Ising triangular-lattice fragment of six spins with a mode that stretches three bonds

With Pauli matrices X, Y, Z, and no cut-off on the quanta, whose energy is the unit,
H = h + a†a + gV(a + a†), g = 0.3,
h = 0.25(X₁ + X₂ + X₃ + X₄ + X₅ + X₆) + Z₁Z₂ + Z₂Z₃ + Z₂Z₅ + Z₃Z₄ + Z₃Z₅ + Z₅Z₆,
V = Z₁Z₂ + Z₃Z₄ + Z₅Z₆.
Enclose the lowest energy E.

Bounds are rounded outwards (lower ones down, upper ones up). Gaps come from the printed numbers.

h has the lowest level −4.2788. With |A|² = A†A, dropping |a + gV|² leaves h − 0.09V² ≥ −5.023, where
V² = 3 + 2(Z₁Z₂Z₃Z₄ + Z₁Z₂Z₅Z₆ + Z₃Z₄Z₅Z₆).
The bound ignores the commutators
C = [h, V] = −0.5i(Y₁Z₂ + Z₁Y₂ + Y₃Z₄ + Z₃Y₄ + Y₅Z₆ + Z₅Y₆),
D = [V, C] = −X₁ − X₂ − X₃ − X₄ − X₅ − X₆,
C†C = 1.5 + 0.5(X₁X₂ + X₃X₄ + X₅X₆) + 0.5(Y₁Z₂Y₃Z₄ + Y₁Z₂Z₃Y₄ + Z₁Y₂Y₃Z₄ + Z₁Y₂Z₃Y₄ + Y₁Z₂Y₅Z₆ + Y₁Z₂Z₅Y₆ + Z₁Y₂Y₅Z₆ + Z₁Y₂Z₅Y₆ + Y₃Z₄Y₅Z₆ + Y₃Z₄Z₅Y₆ + Z₃Y₄Y₅Z₆ + Z₃Y₄Z₅Y₆).

Eigenstates have ⟨[H, Va]⟩ = ⟨(C − V)a − gV²⟩ = 0. Adding cg times this and its adjoint turns the square into |a + g(1 − c)V − gcC|², and leaves h − g²[(1 + c²)V² − c(1 − c)D + c²C†C]. Its lowest level, a lower bound on E for any c, is at least −5.020 at c = 0.02, −5.019 at 0.03, −5.018 at 0.05, −5.019 at 0.1 and −5.026 at 0.15 (near the best of eleven values tried, 30 ms in all). For c = 0.05 the operator is
h − 0.090225V² + 0.004275D − 0.000225C†C = −0.2710125 + 0.245725(X₁ + X₂ + X₃ + X₄ + X₅ + X₆) − 0.0001125(X₁X₂ + X₃X₄ + X₅X₆) + Z₁Z₂ + Z₂Z₃ + Z₂Z₅ + Z₃Z₄ + Z₃Z₅ + Z₅Z₆ − 0.0001125(Y₁Z₂Y₃Z₄ + Y₁Z₂Z₃Y₄ + Z₁Y₂Y₃Z₄ + Z₁Y₂Z₃Y₄ + Y₁Z₂Y₅Z₆ + Y₁Z₂Z₅Y₆ + Z₁Y₂Y₅Z₆ + Z₁Y₂Z₅Y₆ + Y₃Z₄Y₅Z₆ + Y₃Z₄Z₅Y₆ + Z₃Y₄Y₅Z₆ + Z₃Y₄Z₅Y₆) − 0.18045(Z₁Z₂Z₃Z₄ + Z₁Z₂Z₅Z₆ + Z₃Z₄Z₅Z₆).

The adiabatic bound works with the coordinate q = (a + a†)/2 instead. The zero-point energy of an oscillator of frequency κ gives a†a ≥ (1 − κ²)q² − (1 − κ)/2, and what is left can be minimized at each q. The lowest level of h + 0.6qV is concave in q, so it lies above its chords, and its slope is at most 1.8 in size. At q = −1.2, −1, …, 1.2 it is at least −2.547, −2.772, −3.037, −3.327, −3.634, −3.952, −4.279, −4.612, −4.95, −5.292, −5.636, −5.982, −6.33. With κ = 0.3 the worst piece is −4.252 − 1.73q + 0.91q² − 0.35, at q ≈ 0.951, so E ≥ −5.425. A finer and wider grid gives −5.424 at κ = 0.3, and a coherent state at q = 0.85 gives E ≤ −4.999.

Ritz gives −4.757 with 1 quantum, −4.927 with 2, −5.0004 with 4 and −5.0044420 with 8. From below, E ≥ x if every 64×64 pivot Fₙ = h + n − x − (n + 1)g²VFₙ₊₁⁻¹V is positive, where a completed square shows Fₙ ≥ n/2 for large n. With that and Ritz at 17 quanta, E is in [−5.0044431, −5.0044430] (80 ms). Relative to the shift from h's level (≈ 0.726) the gaps are 2.6% (square), 1.9% (commutator) and 58% (adiabatic).

uncertified means | h | V² | D | C†C
lowest level at c = 0 | −4.26 | 8.43 | 1.67 | 2.50
at c = 0.05 | −4.26 | 8.45 | 1.64 | 2.50
Ritz state, with ⟨a†a⟩ ≈ 0.74 | −4.25 | 8.51 | 1.54 | 2.53

As g varies, with the lower bounds on the left:
g | square | commutator (c) | adiabatic (κ) | E | coherent state
0.075 | −4.325 | −4.324 (0.1) | −4.499 (0.8) | [−4.323, −4.322] | −4.321
0.15 | −4.462 | −4.460 (0.1) | −4.753 (0.6) | [−4.455, −4.454] | −4.452
0.225 | −4.693 | −4.690 (0.05) | −5.055 (0.4) | [−4.681, −4.680] | −4.676
0.3 | −5.023 | −5.018 (0.05) | −5.424 (0.3) | [−5.005, −5.004] | −4.999
0.45 | −5.986 | −5.979 (0.05) | −6.422 (0.15) | [−5.962, −5.961] | −5.956
0.6 | −7.363 | −7.356 (0.03) | −7.818 (0.1) | [−7.339, −7.338] | −7.334